Chiral 3-state clock chain, with J₁, J₂, J₃, D₁ and D₂

An infinite chain has angles φ that are multiples of 120°. The energy is the sum over i of w = J₁·2cos(φᵢ − φᵢ₋₁) + J₂·2cos(φᵢ − φᵢ₋₂) + J₃·2cos(φᵢ − φᵢ₋₃) + D₁·2cos(φᵢ − φᵢ₋₁ − 120°) + D₂·2cos(φᵢ − φᵢ₋₂ − 120°). Bound the least energy per site, E₀, over all sequences, for (J₁, J₂, J₃, D₁, D₂) = (2, −2, 1, 2, −2), (−5, 1, 3, 2, −1) and (−4, 2, 5, 5, −2).

Only the turns φᵢ − φᵢ₋₁ matter. Write each as a digit, in units of 120°. A sequence is a walk v → v′ on 9 states, the last two symbols, and w(x) is the cost of appending x. For any function u, u(v′) − u(v) telescopes, so E₀ ≥ min [w + u(v′) − u(v)] over all steps. Any cycle's mean cost is an upper bound, and the best u reaches the minimum mean cycle.

For (2, −2, 1, 2, −2), no step is cheaper than appending 2 to 02, so E₀ ≥ −2 + 2 − 1 − 2 − 4 = −7. Let fₖ(v) = min [w + fₖ₋₁(v′)], with f₀ = 0, be the least cost of k steps from v.

v | w(0) | w(1) | w(2) | f₁ | f₂ | f₃ | f₄
00 | 2 | −1 | −1 | −1 | −8 | −12 | −16
01 | −1 | 5 | −4 | −4 | −11 | −15 | −19
02 | 5 | 2 | −7 | −7 | −11 | −15 | −22
10 | −1 | −1 | 2 | −1 | −5 | −12 | −16
11 | −1 | 8 | −7 | −7 | −14 | −18 | −22
12 | 8 | −1 | −7 | −7 | −11 | −15 | −22
20 | −1 | 2 | −1 | −1 | −8 | −12 | −16
21 | 2 | 5 | −7 | −7 | −14 | −18 | −22
22 | 5 | −1 | −4 | −4 | −8 | −15 | −19

Cutting the walk into free pieces of k steps gives E₀ ≥ min fₖ/k = −7, −7, −6, −11/2. Karp's algorithm finds the cycle (122), which gives E₀ ≤ −5, leaving gaps of 15%, 15%, 7.7%, 3.8%. Gaps are relative to the full range of the energy per site, from the minimum to the maximum mean cycle, 13. Take u = min [fₖ + 5k] over k = 0 to 4. Then no excess Δ = w + u(v′) − u(v) + 5 is negative:

v | u | Δ(0) | Δ(1) | Δ(2)
00 | 0 | 7 | 3 | 2
01 | −1 | 5 | 7 | 0
02 | −2 | 12 | 5 | 0
10 | 0 | 4 | 3 | 5
11 | −4 | 8 | 13 | 0
12 | −2 | 15 | 2 | 0
20 | 0 | 4 | 6 | 2
21 | −4 | 11 | 10 | 0
22 | 0 | 10 | 0 | 1

Δ vanishes along 22 → 21 → 12 → 22, which repeats (122), so E₀ = J₂ − J₁ − J₃ = −5. No other cycle ties. A cheapest fault, …(122) 2 (122)…, pays 1 on 22 → 22. Now vary D₁ alone. As E₀ is concave, certificates at the crossings and limits (not shown) prove the whole table.

a ground state | E₀ | range
(1) | 4 + 2D₁ | D₁ ≤ −7
(112) | D₁ − 3 | −7 ≤ D₁ ≤ −4
(12) | (D₁ − 10)/2 | −4 ≤ D₁ ≤ 0
(122) | −5 | 0 ≤ D₁ ≤ 3
(2) | −2 − D₁ | D₁ ≥ 3

For (−5, 1, 3, 2, −1), no step is cheaper than appending 0 to 01, so E₀ ≥ −10 − 1 − 3 − 2 − 2 = −18.

v | w(0) | w(1) | w(2) | f₁ | f₂ | f₃ | f₄
00 | −3 | 3 | 0 | −3 | −15 | −27 | −30
01 | −18 | 6 | 12 | −18 | −30 | −33 | −45
02 | −15 | 18 | −3 | −15 | −27 | −30 | −42
10 | −12 | 3 | 9 | −12 | −15 | −27 | −39
11 | −18 | 15 | 3 | −18 | −30 | −33 | −45
12 | −6 | 9 | −3 | −6 | −18 | −30 | −33
20 | −12 | 12 | 0 | −12 | −15 | −27 | −39
21 | −9 | 6 | 3 | −9 | −21 | −24 | −36
22 | −15 | 9 | 6 | −15 | −27 | −30 | −42

So E₀ ≥ min fₖ/k = −18, −15, −11, −45/4. Karp's algorithm finds the cycle (001), which gives E₀ ≤ −9, leaving gaps of 38%, 25%, 8.3%, 9.4%. Gaps are relative to the full range, 24. Take u = min [fₖ + 9k] over k = 0 to 4. Then no excess Δ = w + u(v′) − u(v) + 9 is negative:

v | u | Δ(0) | Δ(1) | Δ(2)
00 | 0 | 6 | 0 | 0
01 | −12 | 0 | 15 | 30
02 | −9 | 0 | 33 | 6
10 | −3 | 0 | 3 | 12
11 | −12 | 0 | 24 | 21
12 | −3 | 3 | 18 | 0
20 | −3 | 0 | 12 | 3
21 | −3 | 0 | 6 | 12
22 | −9 | 0 | 24 | 15

Δ vanishes along 01 → 10 → 00 → 01, which repeats (001), so E₀ = J₁ − J₃ + D₂ = −9. Other cycles, such as (002), have no excess either. In all, 6 steps on 5 states lie on such cycles. The largest eigenvalue of their adjacency matrix is the root 1.2599 of x³ − 2, whose logarithm, 0.231, is the residual entropy per site. Now vary D₁ alone.

a ground state | E₀ | range
(1) | 11 + 2D₁ | D₁ ≤ −16
(011) | D₁ − 5 | −16 ≤ D₁ ≤ −7
(01) | (D₁ − 17)/2 | −7 ≤ D₁ ≤ −1
(001) | −9 | −1 ≤ D₁ ≤ 2
(002) | −7 − D₁ | D₁ ≥ 2

For (−4, 2, 5, 5, −2), no step is cheaper than appending 0 to 01, so E₀ ≥ −8 − 2 − 5 − 5 − 4 = −24.

v | w(0) | w(1) | w(2) | f₁ | f₂ | f₃ | f₄
00 | 3 | 3 | −6 | −6 | −24 | −36 | −48
01 | −24 | 9 | 15 | −24 | −36 | −45 | −60
02 | −18 | 30 | −12 | −18 | −30 | −42 | −54
10 | −12 | 3 | 9 | −12 | −21 | −36 | −48
11 | −24 | 24 | 0 | −24 | −36 | −45 | −60
12 | −3 | 15 | −12 | −12 | −30 | −42 | −54
20 | −12 | 18 | −6 | −12 | −24 | −36 | −48
21 | −9 | 9 | 0 | −9 | −21 | −30 | −45
22 | −18 | 15 | 3 | −18 | −30 | −42 | −54

So E₀ ≥ min fₖ/k = −24, −18, −15, −15. Karp's algorithm finds the cycle (02), which gives E₀ ≤ −12, leaving gaps of 33%, 17%, 8.3%, 8.3%. Gaps are relative to the full range, 36. Take u = min [fₖ + 12k] over k = 0 to 4. Then no excess Δ = w + u(v′) − u(v) + 12 is negative:

v | u | Δ(0) | Δ(1) | Δ(2)
00 | 0 | 15 | 3 | 0
01 | −12 | 0 | 21 | 33
02 | −6 | 0 | 48 | 0
10 | 0 | 0 | 3 | 15
11 | −12 | 0 | 36 | 18
12 | −6 | 15 | 33 | 0
20 | 0 | 0 | 18 | 0
21 | 0 | 3 | 9 | 6
22 | −6 | 0 | 33 | 15

Δ vanishes along 02 → 20 → 02, which repeats (02), so E₀ = (J₁ − 2J₂ − 2J₃ − 2D₁ − 2D₂)/2 = −12. Other cycles, such as (002) and (022), have no excess either. In all, 6 steps on 4 states lie on such cycles. The largest eigenvalue of their adjacency matrix is the root 1.6180 of x² − x − 1, whose logarithm, 0.481, is the residual entropy per site. Now vary D₁ alone.

a ground state | E₀ | range
(1) | 14 + 2D₁ | D₁ ≤ −23
(011) | D₁ − 9 | −23 ≤ D₁ ≤ −8
(01) | (D₁ − 26)/2 | −8 ≤ D₁ ≤ 4
(02) | −7 − D₁ | D₁ ≥ 4